Relaxation rate of a birth–death process with pairwise autocatalysis

A count n = 0, 1, 2, … rises by one at rate b(n) = 3 + 0.2n(n − 1) (inflow + pairwise autocatalysis) and falls by one at rate d(n) = 0.25n + 0.5n(n − 1) (decay + pairwise competition). Bound the generator's gap Δ, with no cut-off on n.

Bounds are rounded outwards (lower ones down, upper ones up), and the constant B in Hardy's inequality is rounded up. Percentages come from the printed bounds.

For any observable f, the differences f(n+1) − f(n) decay under a tridiagonal matrix whose row n is −d(n), a(n) = b(n) + d(n+1), −b(n+1). Constants drop out, so its lowest level is Δ. A positive trial vector with successive ratios v(n) gives Chen's Barta-type bound Δ ≥ inf κ(n), κ = a(n) − d(n)/v(n−1) − b(n+1)v(n).
With v = 1, κ = 0.6n + 0.25, and runs 0.25, 0.85, 1.45, 2.05, 2.65, 3.25, …. Its least value is at n = 0, so Δ ≥ 1/4.

From π(n+1)/π(n) = b(n)/d(n+1), the equilibrium π runs 0.012, 0.15, 0.29, 0.26, 0.16, 0.076, 0.032, 0.013, 0.0048, …, with median 3. Hardy's inequality gives Δ ≥ 1/(4B), where B is the largest product of a tail's probability and the resistance Σ1/(πb) between it and the median. From the unrounded π, the largest on each side are 0.1577 × 3.300 for n ≤ 1 and 0.1287 × 2.071 for n ≥ 5. So Δ ≥ 1/(4 × 0.521) ≥ 0.479.

To force κ ≥ x, take p(n) = b(n+1)v(n) from the pivots p(n) = a(n) − x − b(n)d(n)/p(n−1):
n | b | d | a | p at x = 1.82, rounded down | at 1.83, up
0 | 3 | 0 | 3.25 | 1.43 | 1.42
1 | 3 | 0.25 | 4.5 | 2.155 | 2.142
2 | 3.4 | 1.5 | 7.15 | 2.963 | 2.94
3 | 4.2 | 3.75 | 11.2 | 4.064 | 4.013
4 | 5.4 | 7 | 16.65 | 5.528 | 5.401
5 | 7 | 11.25 | 23.5 | 7.434 | 7.09
6 | 9 | 16.5 | 31.75 | 9.954 | 8.976
7 | 11.4 | 22.75 | 41.4 | 13.52 | 10.68
8 | 14.2 | 30 | 52.45 | 19.12 | 10.74
9 | 17.4 | 38.25 | 64.9 | – | 1.101
10 | 21 | 47.5 | 78.75 | – | −829
As p(8) ≥ b(9), continue with v = 1. Then κ(9 + j) − 1.82 ≥ 0.6j + 3.83 ≥ 0, so Δ ≥ 1.82. The pivot −829 shows that a finite block has a level at or below 1.83, so Δ ≤ 1.83.

The same two tests, with x optimized:
pivots kept | tail v | Δ ≥ | Δ ≤ | width over the best upper bound | seconds
2 | 1 | 0.794 | 2.81 | 110% | 0.03
5 | 1 | 1.67 | 2.03 | 20% | 0.04
7 | 1 | 1.803 | 1.873 | 3.8% | 0.03
9 | 1 | 1.8230 | 1.8349 | 0.65% | 0.03
11 | 1 | 1.82571 | 1.8276 | 0.10% | 0.03
14 | 1 | 1.82609 | 1.82621 | 0.0066% | 0.02
16 | 1 | 1.82611 | 1.82613 | 0.0011% | 0.03

So 1.82611 ≤ Δ ≤ 1.82613, a width of 0.0011% of the upper bound. Hardy reaches 26% of that bound, and v = 1 reaches 14%. The test function n has ⟨b⟩/Var n ≈ 4.52/2.17, about 1.14 times that bound (uncertified).